Freezing one spin at a time: a lower bound for a 12-site piece of the triangular lattice in the attractive Hubbard model

The sites, with one orbital each, lie on a triangular grid:

 1   2
   3   4   5   6
         7   8   9
  10  11  12

The 19 nearest-neighbour bonds are 1–2–3–4–5–6, 7–8–9, 10–11–12, 1–3, 2–4, 4–7, 5–7, 5–8, 6–8, 6–9, 7–11, 7–12 and 8–12. The Hamiltonian is H = −Σ tᵢⱼhᵢⱼ + U Σ nᵢ↑nᵢ↓, where hᵢⱼ = Σσ (c†ᵢσ cⱼσ + h.c.) hops along a bond. The hopping tᵢⱼ is 2 on 11–12, and 1 on the other bonds, with U = −2.

We bound E₀, the lowest energy of this finite lattice model with eight electrons, from below using only 12×12 matrices.

Bounds are rounded outwards (lower ones down, upper ones up), unless marked “about”. Gaps and percentages come from the printed numbers.

The one-electron levels are −3.898, −2.584, −2.138, −0.904, −0.171, 0.418, 0.848, 1, 1.169, 1.713, 1.977 and 2.570, so eight free electrons close a shell below a gap of 0.733. Minimizing the one-body part and the interaction separately gives about −27.05. From above, the best determinant found gives −21.905 and a Lanczos vector of spin 0 over 245,025 determinants gives E₀ ≤ −22.391, a correlation energy of 0.486.

Every multiplet has a state with four electrons of each spin. Write H = H↑ + H↓, where H↑ has the up spins' one-body terms and half of the interaction. The down electrons don't move in H↑ (a Falicov–Kimball model), so its minimum is found by freezing them on four sites, lowering those by 1, and filling the lowest four levels. H↓ has the same minimum. There are 495 patterns, in 375 symmetry classes, and all were bounded in interval arithmetic in 0.02 s. These are the lowest eight and the highest two. A bond is cut if just one of its ends holds a frozen electron.

frozen on | equivalent patterns | bonds cut | moving electrons there | energy ≥
{1, 4, 8, 11} | 1 | 14 | 2.17 | −11.3497
{1, 4, 6, 11} | 1 | 12 | 2.14 | −11.3488
{2, 5, 9, 11} | 2 | 12 | 2.14 | −11.3458
{1, 4, 9, 11} | 1 | 11 | 2.06 | −11.3234
{4, 5, 9, 11} | 1 | 11 | 2.02 | −11.3212
{1, 4, 11, 12} | 1 | 10 | 2.05 | −11.3188
{5, 9, 11, 12} | 1 | 10 | 2.02 | −11.3158
{1, 4, 6, 12} | 1 | 12 | 2.12 | −11.3077
{1, 2, 5, 10} | 2 | 8 | 1.46 | −10.8047
{1, 2, 3, 10} | 1 | 3 | 1.40 | −10.7172

With {1, 4, 8, 11} frozen, the filled levels are −4.312, −3.042, −2.557 and −1.439, and the next is −0.330. No pattern cuts more than its 14 bonds. Before rounding, the filled levels add up to the table's first energy, so E₀ ≥ 2×(−11.3497) = −22.6994. That closes 93% of the distance from −27.05 to the upper bound and leaves 63% of the correlation energy.

Nothing yet makes the frozen and the moving electrons share one density, as the two spins do at Sᶻ = 0 in any multiplet. Adding Σ wᵢ(nᵢ↑ − nᵢ↓) to H↑ and subtracting it from H↓ leaves H unchanged, and keeps the halves mirror images. A moving electron now pays wᵢ and a frozen one −wᵢ. The table gives mean densities per spin and site for the pattern above, each rounded on its own, and tuned values of w, with w₁ = 0.

equivalent sites | frozen | moving | trial state | w
1 | 1 | 0.58 | 0.33 | 0
2, 3 | 0 | 0.25 | 0.32 | 0.07
4 | 1 | 0.60 | 0.42 | 0.03
5 | 0 | 0.26 | 0.38 | 0.06
6 | 0 | 0.24 | 0.33 | 0.13
7 | 0 | 0.25 | 0.32 | 0.13
8 | 1 | 0.45 | 0.31 | 0.14
9 | 0 | 0.21 | 0.38 | 0.06
10 | 0 | 0.07 | 0.06 | 0.29
11 | 1 | 0.54 | 0.45 | −0.04
12 | 0 | 0.30 | 0.39 | 0.02

lowest patterns now | bonds cut | filled levels' sum ≥ | Σw over the pattern | energy ≥
{2, 5, 9, 12} | 12 | −11.0645 | 0.21 | −11.2745
{2, 6, 7, 10} | 12 | −10.6525 | 0.62 | −11.2725
{2, 6, 7, 11} | 12 | −10.9822 | 0.29 | −11.2722
{1, 4, 8, 11} | 14 | −11.1414 | 0.13 | −11.2714
{2, 4, 6, 7} | 11 | −10.9112 | 0.36 | −11.2712
{4, 6, 7, 12} | 11 | −10.9607 | 0.31 | −11.2707

So E₀ ≥ 2×(−11.2745) = −22.5490, and the gap shrinks by 49%, to 33% of the correlation energy. For other U and electron numbers N the same steps give:

U | N | a lowest pattern at w = 0 | bonds cut | E₀ ≥ | with tuned w | E₀ ≤ (determinant)
−4 | 8 | {1, 4, 8, 11} | 14 | −27.617 | −27.326 | −25.210
0.5 | 8 | {1, 2, 8, 10} | 9 | −18.547 | −18.394 | −18.347
2 | 8 | {1, 6, 7, 10} | 11 | −17.309 | −16.814 | −16.270
4 | 8 | {1, 6, 7, 10} | 11 | −16.205 | −15.408 | −13.821
8 | 8 | {1, 6, 7, 10} | 11 | −14.922 | −13.895 | −10.568
16 | 8 | {1, 2, 6, 10} | 7 | −13.964 | −12.687 | −8.412
−2 | 2 | {7} | 5 | −8.305 | −8.177 | −8.096
−2 | 4 | {2, 3} | 4 | −14.216 | −14.062 | −13.822
−2 | 6 | {2, 8, 11} | 11 | −19.572 | −19.311 | −18.951
−2 | 10 | {1, 4, 6, 10, 12} | 13 | −24.957 | −24.709 | −24.052
−2 | 12 | {1, 4, 5, 9, 10, 12} | 14 | −26.636 | −25.948 | −25.362
−2 | 14 | {1, 4, 5, 6, 9, 10, 12} | 13 | −27.015 | −26.665 | −25.894